4-state Potts chain, with J₁, J₂ and J₃

Each site of an infinite chain has a colour s, which is a, b, c or d. The energy is the sum over i of w = J₁δ(sᵢ₋₁, sᵢ) + J₂δ(sᵢ₋₂, sᵢ) + J₃δ(sᵢ₋₃, sᵢ). Bound the least energy per site, E₀, over all sequences, for (J₁, J₂, J₃) = (−4, 1, 5), (−1, 1, −2), (−6, 1, −2) and (−4, −4, 5).

The colours are equivalent, so after each step they are renamed in order of first appearance in the state. A sequence is a walk v → v′ on 5 states, the last three symbols, and w(x) is the cost of appending x. For any function u, u(v′) − u(v) telescopes, so E₀ ≥ min [w + u(v′) − u(v)] over all steps. Any cycle's mean cost is an upper bound, and the best u reaches the minimum mean cycle.

For (−4, 1, 5), no step is cheaper than appending b to aab, so E₀ ≥ −4. Let fₖ(v) = min [w + fₖ₋₁(v′)], with f₀ = 0, be the least cost of k steps from v.

v | w(a) | w(b) | w(c) | w(d) | f₁ | f₂ | f₃ | f₄
aaa | 2 | 0 | 0 | 0 | 0 | −4 | −7 | −8
aab | 6 | −4 | 0 | 0 | −4 | −7 | −8 | −11
aba | 1 | 1 | 0 | 0 | 0 | −4 | −7 | −8
abb | 5 | −3 | 0 | 0 | −3 | −4 | −7 | −10
abc | 5 | 1 | −4 | 0 | −4 | −7 | −8 | −11

Cutting the walk into free pieces of k steps gives E₀ ≥ min fₖ/k = −4, −7/2, −8/3, −11/4. Karp's algorithm finds the cycle (aaabbb), which gives E₀ ≤ −7/3, leaving gaps of 23%, 16%, 4.5%, 5.7%. Gaps are relative to the full range of the energy per site, from the minimum to the maximum mean cycle, 22/3. Take u = min [fₖ + (7/3)k] over k = 0 to 4. Then no excess Δ = w + u(v′) − u(v) + 7/3 is negative:

v | u | Δ(a) | Δ(b) | Δ(c) | Δ(d)
aaa | 0 | 13/3 | 0 | 0 | 0
aab | −7/3 | 32/3 | 0 | 7/3 | 7/3
aba | 0 | 8/3 | 10/3 | 0 | 0
abb | −2/3 | 17/3 | 0 | 2/3 | 2/3
abc | −7/3 | 22/3 | 17/3 | 0 | 7/3

Δ vanishes along aab → abb → aaa → aab, which repeats (aaabbb), so E₀ = (2J₁ + J₂)/3 = −7/3. In all, 5 steps on 3 states lie on such cycles. The largest eigenvalue of their adjacency matrix is the root 1.4422 of x³ − 3, whose logarithm, 0.366, is the residual entropy per site. Now vary J₂ alone. As E₀ is concave, certificates at the crossings and limits (not shown) prove the whole table.

a ground state | E₀ | range
(ab) | J₂ | J₂ ≤ −4
(aaabbb) | (J₂ − 8)/3 | −4 ≤ J₂ ≤ 2
(aabbcc) | −2 | J₂ ≥ 2

For (−1, 1, −2), no step is cheaper than appending a to aba, so E₀ ≥ −1 − 2 = −3.

v | w(a) | w(b) | w(c) | w(d) | f₁ | f₂ | f₃ | f₄
aaa | −2 | 0 | 0 | 0 | −2 | −4 | −6 | −8
aab | −1 | −1 | 0 | 0 | −1 | −4 | −6 | −7
aba | −3 | 1 | 0 | 0 | −3 | −5 | −6 | −9
abb | −2 | 0 | 0 | 0 | −2 | −3 | −6 | −8
abc | −2 | 1 | −1 | 0 | −2 | −4 | −6 | −8

So E₀ ≥ min fₖ/k = −3, −5/2, −2, −9/4. Karp's algorithm finds the cycle (a), which gives E₀ ≤ −2, leaving gaps of 33%, 17%, 0, 8.3%. Gaps are relative to the full range, 3. Take u = min [fₖ + 2k] over k = 0 to 4. Then no excess Δ = w + u(v′) − u(v) + 2 is negative:

v | u | Δ(a) | Δ(b) | Δ(c) | Δ(d)
aaa | 0 | 0 | 2 | 2 | 2
aab | 0 | 0 | 1 | 2 | 2
aba | −1 | 0 | 3 | 3 | 3
abb | 0 | 0 | 2 | 2 | 2
abc | 0 | 0 | 2 | 1 | 2

Δ vanishes along aaa → aaa, which repeats (a), so E₀ = J₁ + J₂ + J₃ = −2. The only other such cycles, (aab) and (abc), share no state with it or each other, so there is no residual entropy. Now vary J₃ alone.

a ground state | E₀ | range
(a) | J₃ | J₃ ≤ −1
(aabb) | (J₃ − 1)/2 | −1 ≤ J₃ ≤ 0
(aabbcc) | −1/2 | J₃ ≥ 0

For (−6, 1, −2), no step is cheaper than appending a to aba, so E₀ ≥ −6 − 2 = −8.

v | w(a) | w(b) | w(c) | w(d) | f₁ | f₂ | f₃ | f₄
aaa | −7 | 0 | 0 | 0 | −7 | −14 | −21 | −28
aab | −1 | −6 | 0 | 0 | −6 | −11 | −18 | −25
aba | −8 | 1 | 0 | 0 | −8 | −13 | −20 | −27
abb | −2 | −5 | 0 | 0 | −5 | −12 | −19 | −26
abc | −2 | 1 | −6 | 0 | −6 | −11 | −18 | −25

So E₀ ≥ min fₖ/k = −8, −7, −7, −7. Karp's algorithm finds the cycle (a), which gives E₀ ≤ −7, leaving gaps of 13%, 0, 0, 0. Gaps are relative to the full range, 8. Take u = min [fₖ + 7k] over k = 0 to 4. Then no excess Δ = w + u(v′) − u(v) + 7 is negative:

v | u | Δ(a) | Δ(b) | Δ(c) | Δ(d)
aaa | 0 | 0 | 7 | 7 | 7
aab | 0 | 5 | 1 | 7 | 7
aba | −1 | 0 | 8 | 8 | 8
abb | 0 | 5 | 2 | 7 | 7
abc | 0 | 5 | 7 | 1 | 7

Δ vanishes along aaa → aaa, which repeats (a), so E₀ = J₁ + J₂ + J₃ = −7. No other cycle ties. Now vary J₂ alone.

a ground state | E₀ | range
(a) | J₂ − 8 | J₂ ≤ 4
(aabb) | −4 | J₂ ≥ 4

For (−4, −4, 5), no step is cheaper than appending b to abb, so E₀ ≥ −4 − 4 = −8.

v | w(a) | w(b) | w(c) | w(d) | f₁ | f₂ | f₃ | f₄
aaa | −3 | 0 | 0 | 0 | −3 | −6 | −12 | −15
aab | 1 | −4 | 0 | 0 | −4 | −12 | −15 | −18
aba | 1 | −4 | 0 | 0 | −4 | −8 | −12 | −16
abb | 5 | −8 | 0 | 0 | −8 | −11 | −14 | −20
abc | 5 | −4 | −4 | 0 | −4 | −12 | −15 | −18

So E₀ ≥ min fₖ/k = −8, −6, −5, −5. Karp's algorithm finds the cycle (ab), which gives E₀ ≤ −4, leaving gaps of 44%, 22%, 11%, 11%. Gaps are relative to the full range, 9. Take u = min [fₖ + 4k] over k = 0 to 4. Then no excess Δ = w + u(v′) − u(v) + 4 is negative:

v | u | Δ(a) | Δ(b) | Δ(c) | Δ(d)
aaa | 0 | 1 | 0 | 0 | 0
aab | −4 | 9 | 0 | 4 | 4
aba | 0 | 1 | 0 | 0 | 0
abb | −4 | 9 | 0 | 4 | 4
abc | −4 | 9 | 4 | 0 | 4

Δ vanishes along aba → aba, which repeats (ab), so E₀ = J₂ = −4. Other cycles, such as (aaabbb), have no excess either. In all, 6 steps on 4 states lie on such cycles. The largest eigenvalue of their adjacency matrix is the root 1.4422 of x³ − 3, whose logarithm, 0.366, is the residual entropy per site. Now vary J₂ alone.

a ground state | E₀ | range
(ab) | J₂ | J₂ ≤ −4
(aaabbb) | (J₂ − 8)/3 | −4 ≤ J₂ ≤ 2
(aabbcc) | −2 | J₂ ≥ 2